Bose–Hubbard model on the three-leg ladder at filling 1/3

Each site of the infinite three-leg ladder (A sites on the middle leg, B sites on the outer two) holds any number of bosons, n = b†b. An A site (1/3 of all) has 2 middle bonds and 2 rung bonds, and a B site has 2 outer bonds and 1 rung bond.
H = −Σ_middle K_ij − Σ_outer K_ij − Σ_rung K_ij + Σ u_i, with K_ij = b_i†b_j + h.c. and u = 15n(n − 1).
Bound e, the lowest energy per site at mean density ⟨n⟩ = 1/3.

Bounds and percentage ranges are rounded outwards (lower ends down, upper ends up). Gaps and other percentages come from the printed numbers.

Anderson's bound writes H as a sum of overlapping cluster Hamiltonians h, each at least its lowest level. A chemical potential handles the density: replacing u by v = u + 3n shifts e by 1. Each h conserves N = Σ n, so small N can be diagonalized (levels at or near the minimum are rounded down, to certified floors). For the tail of large N, h is bounded by a sum of one-site floors, since ±K_ij ≤ n_i + n_j.
A middle bond has h = −K₁₂ + ¼(v₁ + v₂). On |1, 1⟩, |2, 0⟩ (symmetrized) it is [3/2, −2; −2, 9]. For N = 0…2 the lowest levels are 0, −0.2501, 1. For whole n the floor is 3.75n² − 4n ≥ 8n − 9 on each end, so h ≥ 8N − 18, which is at least 6 from N = 3 on.
An outer bond has h = −K₁₂ + (1/3)(v₁ + v₂). On |1, 1⟩, |2, 0⟩ (symmetrized) it is [2, −2; −2, 12]. For N = 0…2 the lowest levels are 0, −0.0001, 1.615. For whole n the floor is 5n² − 5n ≥ 0 on each end, so h ≥ 0 for all N.
A rung bond, from A to B, has h = −K₁₂ + ¼v₁ + (1/3)v₂. On |0, 2⟩, |1, 1⟩, |2, 0⟩ it is [12, −√2, 0; −√2, 7/4, −√2; 0, −√2, 9]. For N = 0…2 the lowest levels are 0, −0.1328, 1.303. For whole n the floor is 3.75n² − 4n ≥ 8n − 9 on A and 5n² − 5n ≥ 8n − 8 on B, so h ≥ 8N − 17, which is at least 7 from N = 3 on.
So e ≥ −1 + 1/3 × (−0.2501) + 2/3 × (−0.0001) + 2/3 × (−0.1328) ≥ −1.172.

For the star of bonds around an A site, let h be 0.56u + 1.07n at the centre, plus the mean of 0.27u + 0.51n − K over its 2 middle neighbours, plus the mean of 0.5u + 0.76n − 1.16K over its 2 rung neighbours. For N = 0…5 the lowest levels are 0, −0.45, −0.4493, −0.203, 0.31, 1.726. For whole n the floor is 8.4n² − 9.49n ≥ 3n − 4.09 on the centre, 2.025n² − 2.27n ≥ 3n − 3.245 on each of 2 tips and 3.75n² − 3.95n ≥ 3n − 3.2 on each of 2 tips, so h ≥ 3N − 16.98, which is at least 1.02 from N = 6 on.
For the star of bonds around a B site, let h be 0.46u + 0.96n at the centre, plus the mean of 0.29u + 0.45n − K over its 2 outer neighbours, plus 0.085u + 0.105n − 0.42K for its rung neighbour. For N = 0…4 the lowest levels are 0, −0.3347, −0.3348, −0.08, 0.987. For whole n the floor is 6.9n² − 7.36n ≥ 3n − 3.46 on the centre, 2.175n² − 2.45n ≥ 3n − 3.275 on each of 2 tips and 1.275n² − 1.59n ≥ 3n − 4.08 on one tip, so h ≥ 3N − 14.09, which is at least 0.91 from N = 5 on.
The stars add up to H with u replaced by u + 1.79n, so e ≥ −179/300 + 1/3 × (−0.45) + 2/3 × (−0.3348) ≥ −0.970.

Trial states bound e from above. The best Gutzwiller product of one-site states that was found has probabilities P(0), P(1), … ≈ 0.687, 0.312, 0.001, <0.001, … with |⟨b⟩| = 0.49 on B, and 0.631, 0.367, 0.002, <0.001, … with |⟨b⟩| = 0.52 on A. From its unrounded amplitudes, on-site energy 0.0511 and hopping −0.8478 give e ≤ −0.796. Products of clusters of 2 sites, holding 1/2 of the middle bonds and 1/2 of the outer bonds, give −0.812. Matrix-product states of bond dimension 2, 4, 8 and 12 give −0.844, −0.863, −0.870 and −0.871.

In the table, a cluster's bonds first have equal weights within a class, each with its share of its ends. Then each u, n and bond gets its own weight. The chemical potential is optimized for every entry. Sectors up to the listed N (lower for a row's smaller clusters) are certified one by one, on symmetric states, which hold the lowest level by Perron–Frobenius. A double star is a bond and every bond that touches it. 'With all neighbours' adds every adjacent site, and all bonds among them. Gaps from the reweighted bounds to −0.871 are relative to T = 0.909, the size of the hopping energy in the matrix-product state.
clusters | sites | N ≤ | states in the largest sector | e ≥ (equal) | e ≥ (reweighted) | gap | seconds
bonds | 2, 2, 2 | 24 | 25 | −1.172 | −1.139 | 29% | 0.2
4-rings | 4 | 6 | 44 | −0.986 | −0.986 | 13% | 0.05
stars | 5, 4 | 8 | 175 | −0.991 | −0.970 | 11% | 0.3
two 4-rings on one bond | 6, 6 | 9 | 1036 | −0.969 | −0.951 | 8.8% | 1
sections 2 sites long | 6 | 9 | 518 | −0.978 | −0.978 | 12% | 0.2
double stars | 8, 6, 7 | 11 | 6036 | −0.956 | −0.931 | 6.6% | 3
bonds with all neighbours | 8, 6, 7 | 11 | 8334 | −0.943 | −0.926 | 6.1% | 3
sections 3 sites long | 9 | 13 | 51744 | −0.926 | −0.918 | 5.2% | 17

Once averaged over the lattice's symmetries, a state has the same ⟨n⟩, ⟨u⟩ and ⟨K⟩ throughout each class, and reweighting exploits that. The optimum of the equally weighted sections 3 sites long has these uncertified averages:
part | averages | its best share of the class's u or K
α: 4 B sites of degree 2 | ⟨n⟩ = 0.31, ⟨u⟩ = 0.019 | 0.37
β: 2 A sites of degree 3 | ⟨n⟩ = 0.38, ⟨u⟩ = 0.050 | 0.35
γ: 2 B sites of degree 3 | ⟨n⟩ = 0.32, ⟨u⟩ = 0.020 | 0.63
δ: 1 A site of degree 4 | ⟨n⟩ = 0.36, ⟨u⟩ = 0.056 | 0.65
4 rung bonds α–β | ⟨K⟩ = 0.57 | 0.19
4 outer bonds α–γ | ⟨K⟩ = 0.57 | 1.00
2 middle bonds β–δ | ⟨K⟩ = 0.62 | 1.00
2 rung bonds γ–δ | ⟨K⟩ = 0.52 | 0.81
After reweighting, ⟨u⟩ = 0.022 on B sites, ⟨u⟩ = 0.056 on A sites, ⟨K⟩ = 0.55 on rung bonds, ⟨K⟩ = 0.57 on outer bonds and ⟨K⟩ = 0.62 on middle bonds. Leaving the weights of n, of u or of the bonds unoptimized gives −0.924, −0.921 or −0.926. With all weights free, also making equivalent sites agree on every P(n) up to n = 4 adds nothing visible. At the reweighted optimum (−0.918) the 9-site cluster has N = 3. Thus −0.918 ≤ e ≤ −0.871, and the Gutzwiller bound is too high by 8.2% to 14% of T.

With the hopping scaled by s, using reweighted double stars:
s | e ≥ | Gutzwiller e ≤ | its largest |⟨b⟩|
1/4 | −0.227 | −0.189 | 0.49
1/2 | −0.457 | −0.385 | 0.50
3/4 | −0.692 | −0.587 | 0.51
5/4 | −1.173 | −1.011 | 0.53
3/2 | −1.418 | −1.231 | 0.54
2 | −1.916 | −1.687 | 0.56
As e is concave in s, the true hopping energy at s = 1 is at least (−1.916 + 0.871)/1 = −1.045 and at most (−0.871 + 0.227)/0.75 < −0.858.